A lower bound worked in full for HPSi⁻ with Si–P–H at 180°, (3e, 3o)

The model geometry is Cs, with these bond lengths in Å: Si–P 2.14; P–H 1.45. Angle: H–P–Si 100°. From there the angle Si–P–H is set to 180°. H is the Coulomb Hamiltonian of 3 electrons in the 3 natural orbitals of a ²A′ CASSCF/cc-pVDZ solution, with 14 inner orbitals (11 a′, 3 a″) kept full.

Orbitals (Cs labels; main atomic weights):
1 (a′): on Si; Si 3s 74%, Si 3p 21%
2 (a′): π*(Si–P); Si 3p 78%, P 3p 19%
3 (a″): π*(Si–P); Si 3p 63%, P 3p 19%, non-valence 18%

With E_pq = Σ_σ a†_pσ a_qσ, and leaving out the constant energy of the nuclei and inner orbitals, H = Σ h_pq E_pq + ½ Σ (pq|rs)(E_pq E_rs − δ_qr E_ps). The integrals below, rounded to whole millihartrees (mEh), define this finite model, whose lower bounds say nothing about the continuum. Those not related to them by permutation symmetry are zero.
h₁₁ = −919, h₂₂ = −578, h₃₃ = −598
(11|11) = 402, (22|22) = 297, (33|33) = 402, (11|22) = 314, (11|33) = 386, (22|33) = 299
(12|12) = 59, (13|13) = 87, (23|23) = 15

Enclose its lowest doublet energy E by a trial state and a certificate short enough to check.

Energy bounds are rounded outwards (lower ones down, upper ones up), and floors on eigenvalues and the certificate's constant are rounded down. Gaps come from the printed energies.

The determinant Φ with occupations |210⟩ has E₀ = 2h₁₁ + h₂₂ + (11|11) + 2(11|22) − (12|12) = −1445. These orthogonal functions have its spin:
E₃₁²Φ/2, with coupling to Φ (13|13) = 87, lies −2h₁₁ + 2h₃₃ − (11|11) + (33|33) − 2(11|22) + 2(22|33) + (12|12) − (23|23) = 656 above it
On Φ and these, H − E₀ has the lower triangle [0; 87, 656]. The coefficients 1, −0.13 give E ≤ −1445 − 11.5336/1.0169 ≤ −1456.34. Full CI, which is numerically exact, gives E ≤ −1456.342, so the correlation energy E₀ − E is 11.342 mEh.

On 3 electrons, H is a sum over pairs of K = (h + h′)/2 + v, where h and h′ act on the pair's two electrons and v is their repulsion. A doublet has on average 1.5 singlet and 1.5 triplet pairs. Each costs at least K's lowest eigenvalue for its spin (the D condition). The normalized pair 11 has 2×(−919)/2 + 402 = −517.0, and 12 has (−919 − 578)/2 + 314 ± 59. Here are K's blocks, as rounded lower triangles, each with a floor on its eigenvalues that was proved by exact elimination.
Singlet 11, 22, 33: [−517.0; 59.0, −281.0; 87.0, 15.0, −196.0] ≥ −549.9
Singlet 12: −375.5
Singlet 13: −285.5
Singlet 23: −274.0
Triplet 12: −493.5
Triplet 13: −459.5
Triplet 23: −304.0
So E ≥ −1.5×549.9 − 1.5×493.5 = −1565.1, a gap of 959% of the correlation energy.

Holes give the Q condition. The full shell has the Fock elements F₁₁ = −919 + 402 + 2×314 − 59 + 2×386 − 87 = 737, F₂₂ = −578 + 297 + 2×314 − 59 + 2×299 − 15 = 871 and F₃₃ = −598 + 402 + 2×386 − 87 + 2×299 − 15 = 1072, and the energy tr(h + F) = 585. Its 3 holes have −F for h and the same repulsion, and form 1.5 singlet and 1.5 triplet pairs.
Singlet 11, 22, 33: [−335.0; 59.0, −574.0; 87.0, 15.0, −670.0] ≥ −691.3
Singlet 12: −431.0
Singlet 13: −431.5
Singlet 23: −657.5
Triplet 12: −549.0
Triplet 13: −605.5
Triplet 23: −687.5
So E ≥ 585 − 1.5×691.3 − 1.5×687.5 = −1483.2, a gap of 237%.

Subtracting squares first does better. Let γ_pq = ⟨E_pq⟩ and Γ_pq,rs = Σ_στ ⟨a†_pσ a†_qτ a_sτ a_rσ⟩ = Γ_qp,sr = Γ_rs,pq in a real state, so that ⟨H⟩ = Σ h_pq γ_pq + ½ Σ (pr|qs) Γ_pq,rs. ‖B‖² is ⟨B†B⟩ summed over any spin components, P†_pq = a†_p↑a†_q↓ + a†_q↑a†_p↓ (one term if p = q), and σ_pq = a†_p σ a_q with Pauli's matrices.
s₁ = ‖σ₁₁‖² = 3γ₁₁ − 3Γ₁₁,₁₁
s₂ = ‖P†₁₁ + 0.14P†₃₃ + 0.1P†₂₂‖² = 1.0296 − γ₁₁ − 0.01γ₂₂ − 0.0196γ₃₃ + 0.5Γ₁₁,₁₁ + 0.005Γ₂₂,₂₂ + 0.0098Γ₃₃,₃₃ + 0.1Γ₁₁,₂₂ + 0.14Γ₁₁,₃₃ + 0.014Γ₂₂,₃₃
s₃ = ‖P†₁₂‖² = 2 − γ₁₁ − γ₂₂ + Γ₁₂,₁₂ + Γ₁₂,₂₁

In ⟨H⟩ − 76.8s₁ − 576.7s₂ − 44s₃, these coefficients change:
constant: −1.0296×576.7 − 2×44 ≥ −681.78
γ₁₁: −919 − 3×76.8 + 576.7 + 44 = −528.7
γ₂₂: −578 + 0.01×576.7 + 44 ≈ −528.23
γ₃₃: −598 + 0.0196×576.7 ≈ −586.7
Γ₁₁,₁₁: 201 + 3×76.8 − 0.5×576.7 = 143.05
Γ₁₂,₁₂: 314 − 44 = 270
Γ₁₂,₂₁: 59 − 44 = 15
Γ₂₂,₂₂: 148.5 − 0.005×576.7 ≈ 145.62
Γ₃₃,₃₃: 201 − 0.0098×576.7 ≈ 195.35
Γ₁₁,₂₂: 59 − 0.1×576.7 = 1.33
Γ₁₁,₃₃: 87 − 0.14×576.7 ≈ 6.26
Γ₂₂,₃₃: 15 − 0.014×576.7 ≈ 6.93
Sharing each, unrounded, among its equal moments gives new integrals, and a new K.
Singlet 11, 22, 33: [−242.60; 1.33, −237.00; 6.26, 6.93, −196.00] ≥ −243.46
Singlet 12: at least −243.47
Singlet 13: at least −84.70
Singlet 23: at least −243.47
Triplet 12: at least −273.47
Triplet 13: at least −258.70
Triplet 23: at least −273.47
So E ≥ −681.78 − 1.5×243.47 − 1.5×273.47 = −1457.19, a gap of 7.5%, and with the short trial state −1457.19 ≤ E ≤ −1456.34.

What each square buys, with the weights optimized afresh each time:
square | E ≥ with those up to it | E ≥ with all but it
s₁ | −1494.5 | −1500.4
s₂ | −1477.8 | −1485.8
s₃ | −1457.2 | −1477.8

A semidefinite program over all squares of aa, a†a† and a†a (DQG) certifies −1457.066 (a gap of 6.4%, in 0.04 s). Adding T1 and T2′, the sums of two squares of cubic operators whose three-electron terms cancel, gives −1456.343 (exact but for rounding).